The one-dimensional soft-Coulomb model of [He–H–H–He]²⁺

Four electrons on a continuous line repel by w(r) = 1/√(r² + 2.25), in atomic units. Fixed nuclei of charges 2, 1, 1 and 2 at x = −3.5, −1.5, 1.5 and 3.5 attract each with v(x) = −2/√((x + 3.5)² + 2.25) − 1/√((x + 1.5)² + 2.25) − 1/√((x − 1.5)² + 2.25) − 2/√((x − 3.5)² + 2.25). E is the lowest singlet. Nuclear repulsion is not included.

Bounds, including those on v, orbital energies and Onsager's cost, are rounded outwards (lower ones down, upper ones up). Gaps and the percentage recovered come from the printed numbers.

Cutting the line at ±11 with Neumann conditions can only lower E, and v ≥ −0.583 outside. With one, two, three or four electrons out there, their repulsion dropped and the rest bounded as below, the energy is at least −5.274 − 0.583 = −5.857, −3.896 − 2 × 0.583 = −5.062, −2.090 − 3 × 0.583 = −3.839 or −4 × 0.583 = −2.332. So a lower bound for |x| < 11 holds on the whole line, up to −5.857.

At the nuclei, v(1.5) = −2/√27.25 − 1/√11.25 − 2/3 − 2/√6.25 = −2.148 and v(3.5) = −2/√51.25 − 1/√27.25 − 1/√6.25 − 4/3 = −2.204. Inside the cuts, orbitals 1 to 6 have energies of at least −2.090, −2.010, −1.740, −1.494, −1.224, −1.005. Dropping w gives E ≥ −2 × 2.090 − 2 × 2.010 = −8.200.

Onsager: w is positive definite, so the four electrons with countercharges 1.1, 0.8, 0.8 and 1.1 at −3.5, −1.5, 1.5 and 3.5 have energy ≥ 0, self-terms included. In place of their repulsion, v becomes −0.9/√((x + 3.5)² + 2.25) − 0.2/√((x + 1.5)² + 2.25) − 0.2/√((x − 1.5)² + 2.25) − 0.9/√((x − 3.5)² + 2.25), at a cost of ½(4 + 1.1² + 0.8² + 0.8² + 1.1²)w(0) + 1.76w(2) + 0.64w(3) + 1.76w(5) + 1.21w(7) ≤ 3.968. The new levels inside the cuts give E ≥ −2 × 0.720 − 2 × 0.666 − 3.968 = −6.740, recovering 80% of w's effect (about 1.83).

A preliminary trial state gives E ≤ −6.37. Bazley's inequality w ≥ P[P(w + c)⁻¹P]⁻¹P − c holds for any projection P and shift c > 0. If P keeps the orbital products with energy under the cutoff −6.37 + 6c, all others stay at or above −6.37, and a finite matrix gives the bound. Projected singly, the pairs in the orbitals (1,1,2,2), even or odd under exchange, would trade means for harmonic means:
pair | number | ⟨w⟩ | 1/⟨1/(w + 0.02)⟩ − 0.02
(1,1) even | 1 | 0.388 | 0.317
(1,2) odd | 3 | 0.362 − 0.134 ≈ 0.228 | 0.206
(1,2) even | 1 | 0.362 + 0.134 ≈ 0.496 | 0.451
(2,2) even | 1 | 0.363 | 0.267
First order is about −8.200 + 0.388 + 3 × 0.228 + 0.496 + 0.363 ≈ −6.269. The cutoff −6.25 keeps 95 singlets and gives −6.378. The best trial state's main configurations in the first eight orbitals have these uncertified weights.
orbitals | energy | in that matrix's lowest state | in the best trial state
(1,1,2,2) | −2 × 2.090 − 2 × 2.010 = −8.200 | 0.8204 | 0.8189
(1,2,2,3) | −2.090 − 2 × 2.010 − 1.740 = −7.850 | 0.1023 | 0.1005
(1,1,2,4) | −2 × 2.090 − 2.010 − 1.494 = −7.684 | 0.0502 | 0.0505
(1,2,2,5) | −2.090 − 2 × 2.010 − 1.224 = −7.334 | 0.0103 | 0.0109
(1,1,2,6) | −2 × 2.090 − 2.010 − 1.005 = −7.195 | 0.0042 | 0.0047
(1,1,3,3) | −2 × 2.090 − 2 × 1.740 = −7.660 | 0.0036 | 0.0039
(1,2,3,4) | −2.090 − 2.010 − 1.740 − 1.494 = −7.334 | 0.0027 | 0.0028
all others | – | 0.0063 | 0.0078

Rayleigh–Ritz with walls at ±11 gives upper bounds, and gaps are relative to w's effect, 1.83.
c | cutoff | Neumann states | lower | upper | gap | time
0.02 | −6.25 | 95 | −6.3775 | −6.3729 | 0.25% | 70 ms
0.15 | −5.47 | 291 | −6.3748 | −6.3735 | 0.071% | 0.14 s
0.3 | −4.57 | 780 | −6.37406 | −6.37371 | 0.019% | 0.49 s
So −6.37406 ≤ E ≤ −6.37371. The trial state has ⟨Σw⟩ ≈ 1.73 and largest natural occupations 1.976, 1.975, 0.031, 0.016, with 1.20, 0.80, 0.80 and 1.20 electrons nearest to x = −3.5, −1.5, 1.5 and 3.5.

Moving the four nuclei gives:
spacings | nuclear repulsion | that plus E
1, 2, 1 | 4w(1) + w(2) + 4w(3) + 4w(4) = 4.7477 | [−2.75086, −2.75035]
1.5, 2.5, 1.5 | 4w(1.5) + w(2.5) + 4w(4) + 4w(5.5) = 3.8666 | [−3.01905, −3.01863]
2, 3, 2 | 4w(2) + w(3) + 4w(5) + 4w(7) = 3.223148 | [−3.15092, −3.15056]
2.5, 3.5, 2.5 | 4w(2.5) + w(3.5) + 4w(6) + 4w(8.5) = 2.7448 | [−3.20318, −3.20249]
3.5, 4.5, 3.5 | 4w(3.5) + w(4.5) + 4w(8) + 4w(11.5) = 2.0976 | [−3.19650, −3.19557]
So along this path the total has a local minimum between (2, 3, 2) and (3.5, 4.5, 3.5).